Stability against breakup of an exciton on a neutral donor with hole mass 1 and electron masses 5 and 3 in a plane

Four point charges move in a continuous plane, with H = Σ pᵢ²/2mᵢ + Σᵢ<ⱼ qᵢqⱼ/rᵢⱼ and ħ = 1. Particles 1 to 4 have charges +1, −1, −1, +1 and masses ∞, 5, 3, 1. E is the bottom of the spectrum. Labels such as 12 name groups of particles. Is there a bound state, and by how much?

All bounds are rounded outwards (lower ones down, upper ones up), with T and the required −V rounded up. Percentages come from the printed numbers and, except the first trial function's, are rounded down.

By the HVZ theorem the continuum starts at the lowest breakup into two fragments. A trial energy proves binding only against lower bounds on those. A fragment with no attraction counts as 0, and a pair with attraction −g/r and ν = 1/mᵢ + 1/mⱼ has −2g²/ν. Triples are bounded below by a verified local energy (Barta) or by their pairs. Upper bounds come from Gaussians or from their own breakups. Rounded outwards:
12: g = 1, ν = 0.2, energy −10
13: g = 1, ν = 1/3, energy −6
24: g = 1, ν = 1.2, energy [−1.6667, −1.6666]
34: g = 1, ν = 4/3, energy −1.5
123: [−10.0771, −10.0280], at least 0.28% below its pair 12
124: [−10.0198, −10.0000], not shown to be below its pair 12
134: [−6.0153, −6.0000], not shown to be below its pair 13
234: [−1.8659, −1.8509], at least 11% below its pair 24

The breakups are:
fragments | their charges | energy
12 + 34 | 0, 0 | −11.5
123 + 4 | −1, +1 | [−10.0771, −10.0280]
124 + 3 | +1, −1 | [−10.0198, −10.0000]
13 + 24 | 0, 0 | [−7.6667, −7.6666]
134 + 2 | +1, −1 | [−6.0153, −6.0000]
234 + 1 | −1, +1 | [−1.8659, −1.8509]
14 + 23 | +2, −2 | 0
The lowest is 12 + 34.

A first trial function is exp(−Σ aᵢⱼrᵢⱼ²), with a₁₂ = 39, a₁₃ = 0.095, a₂₄ = 0.012, a₃₄ = 0.87 and the rest zero. Its kinetic energy is Σaν ≈ (39 × 0.2 + 0.095 × 1/3 + 0.012 × 1.2 + 0.87 × 4/3) ≈ 9.01. Each ⟨1/r⟩ is √(2π/Ω), where Ω is the pair's resistance in a network of conductances aᵢⱼ: Ω₁₂ = 0.02563, Ω₁₃ = 9.360, Ω₁₄ = 10.24, Ω₂₃ = 9.380, Ω₂₄ = 10.26, Ω₃₄ = 1.136. The potential energy is −15.66 − 0.8193 + 0.7833 + 0.8184 − 0.7826 − 2.352 ≈ −18.01. The total, about −9.00, is 22% short of −11.5000.

Sums of such Gaussians, with every aᵢⱼ locally optimized as a random search adds terms, under a growing cap on their widths, give in ball arithmetic the upper bounds U. Margins are relative, and rounded down.
Gaussians | U | margin below −11.5000 | seconds
1 | −9.02 | −21.6% | 0.07
3 | −11.03 | −4.09% | 0.3
8 | −11.43 | −0.609% | 0.9
20 | −11.4954 | −0.0400% | 2.1
60 | −11.5660 | 0.573% | 3.8
200 | −11.5749 | 0.651% | 14

U first passes −11.5000 with 60 Gaussians. The system is bound, by at least 0.0749. A separate splitting of H into triples gives E ≥ −12.320, so the binding energy is at most 0.820.

In the last trial state (⟨1/r⟩ is rounded so as to raise the energy, and ⟨r⟩ is uncertified):
pairs | qᵢqⱼ | ⟨1/r⟩ | ⟨r⟩ | ⟨r⟩ of the pair alone
12 | −1 | 19.379 | 0.106 | 0.100
13 | −1 | 3.1882 | 0.839 | 0.167
14 | +1 | 1.7781 | 1.03 | –
23 | +1 | 2.4789 | 0.857 | –
24 | −1 | 1.8414 | 1.03 | 0.600
34 | −1 | 2.9973 | 0.660 | 0.667
Its potential energy is thus V ≤ −23.148, and its kinetic energy is found to be T ≤ 47.451/m₂ + 2.6776/m₃ + 1.1923/m₄. For other masses the same state, best dilated, gives E ≤ −V²/(4T). That proves binding if it's below each breakup whose fragments don't have opposite charges, since a 1/r tail binds any that do. For example:
change | T | E ≤ | those breakups ≥ | verdict
m₂ × 0.5 | 21.066 | −6.358 | −7.429 (13 + 24) | undecided
m₂ × 0.9 | 12.630 | −10.606 | −10.500 (12 + 34) | bound
m₂ × 1.1 | 10.713 | −12.504 | −12.500 (12 + 34) | bound
m₂ × 2 | 6.8300 | −19.613 | −21.500 (12 + 34) | undecided
m₃ × 0.5 | 12.468 | −10.744 | −11.200 (12 + 34) | undecided
m₃ × 0.9 | 11.675 | −11.473 | −11.460 (12 + 34) | bound
m₃ × 1.1 | 11.494 | −11.654 | −11.535 (12 + 34) | bound
m₃ × 2 | 11.129 | −12.036 | −13.667 (13 + 24) | undecided
m₄ × 0.5 | 12.768 | −10.491 | −10.858 (12 + 34) | undecided
m₄ × 0.9 | 11.708 | −11.441 | −11.385 (12 + 34) | bound
m₄ × 1.1 | 11.467 | −11.681 | −11.610 (12 + 34) | bound
m₄ × 2 | 10.979 | −12.201 | −12.400 (12 + 34) | undecided
At the original masses it's enough that −V ≥ 23.076 > √(4 × 11.576 × 11.5000). The repulsions add up to at most 4.257 and can only raise thresholds, so they could all be 1.6% stronger.